Stability against breakup of charges (−2, −2, +5, −1) of masses (5, 2, 1, 1) in a plane

Four point charges move in a continuous plane, with H = Σ pᵢ²/2mᵢ + Σᵢ<ⱼ qᵢqⱼ/rᵢⱼ and ħ = 1. Particles 1 to 4 have charges −2, −2, +5, −1 and masses 5, 2, 1, 1. E is the bottom of the spectrum, at zero total momentum. Labels such as 13 name groups of particles. Is there a bound state, and by how much?

All bounds are rounded outwards (lower ones down, upper ones up). Percentages come from the printed numbers and, except the first trial function's, are rounded down.

By the HVZ theorem the continuum starts at the lowest breakup into two fragments. A trial energy proves binding only against lower bounds on those. A fragment with no attraction counts as 0, and a pair with attraction −g/r and ν = 1/mᵢ + 1/mⱼ has −2g²/ν. Triples are bounded below by a verified local energy (Barta) or by their pairs. Upper bounds come from Gaussians or from their own breakups. Rounded outwards:
13: g = 10, ν = 1.2, energy [−166.667, −166.666]
23: g = 10, ν = 1.5, energy [−133.334, −133.333]
34: g = 5, ν = 2, energy −25
123: [−255.922, −255.067], at least 53% below its pair 13
134: [−182.056, −180.975], at least 8.5% below its pair 13
234: [−147.672, −146.747], at least 10% below its pair 23

The breakups are:
fragments | their charges | energy
123 + 4 | +1, −1 | [−255.922, −255.067]
134 + 2 | +2, −2 | [−182.056, −180.975]
13 + 24 | +3, −3 | [−166.667, −166.666]
234 + 1 | +2, −2 | [−147.672, −146.747]
14 + 23 | −3, +3 | [−133.334, −133.333]
12 + 34 | −4, +4 | −25
124 + 3 | −5, +5 | 0
The lowest is 123 + 4. If the lowest breakup has oppositely charged fragments, their 1/r tail binds them. Here every breakup is of that type. So the system is bound whatever a trial function gives.

A first trial function is exp(−Σ aᵢⱼrᵢⱼ²), with a₁₃ = 95, a₂₃ = 41, a₃₄ = 0.43 and the rest zero. Its kinetic energy is Σaν ≈ (95 × 1.2 + 41 × 1.5 + 0.43 × 2) ≈ 176.4. Each ⟨1/r⟩ is √(2π/Ω), where Ω is the pair's resistance in a network of conductances aᵢⱼ: Ω₁₂ = 0.03492, Ω₁₃ = 0.01053, Ω₁₄ = 2.336, Ω₂₃ = 0.02439, Ω₂₄ = 2.350, Ω₃₄ = 2.326. The potential energy is 4 × 13.41 − 10 × 24.43 + 2 × 1.640 − 10 × 16.05 + 2 × 1.635 − 5 × 1.644 ≈ −352.8. The total, about −176.4, is 31% short of −255.922.

Sums of such Gaussians, with every aᵢⱼ locally optimized as a random search adds terms, under a growing cap on their widths, give in ball arithmetic the upper bounds U. Margins are relative, and rounded down.
Gaussians | U | margin below −255.922 | below −255.067 (no proof) | seconds
1 | −194.1 | −24.2% | −24.0% | 0.02
3 | −240.4 | −6.07% | −5.76% | 0.08
8 | −254.2 | −0.673% | −0.340% | 0.3
20 | −256.547 | 0.244% | 0.580% | 1
60 | −257.245 | 0.516% | 0.853% | 2.6
200 | −257.327 | 0.548% | 0.886% | 11

U first passes −255.922 with 20 Gaussians. The system is bound, by at least 1.40. A separate splitting of H into triples gives E ≥ −261.57, so the binding energy is at most 6.51.

In the last trial state (⟨1/r⟩ is rounded so as to raise the energy, and ⟨r⟩ is uncertified):
pairs | qᵢqⱼ | ⟨1/r⟩ | ⟨r⟩ | ⟨r⟩ of the pair alone
12 | +4 | 18.034 | 0.0875 | –
13 | −10 | 32.894 | 0.0604 | 0.0600
14 | +2 | 4.1365 | 0.477 | –
23 | −10 | 25.233 | 0.0783 | 0.0750
24 | +2 | 3.9687 | 0.483 | –
34 | −5 | 4.3434 | 0.478 | 0.200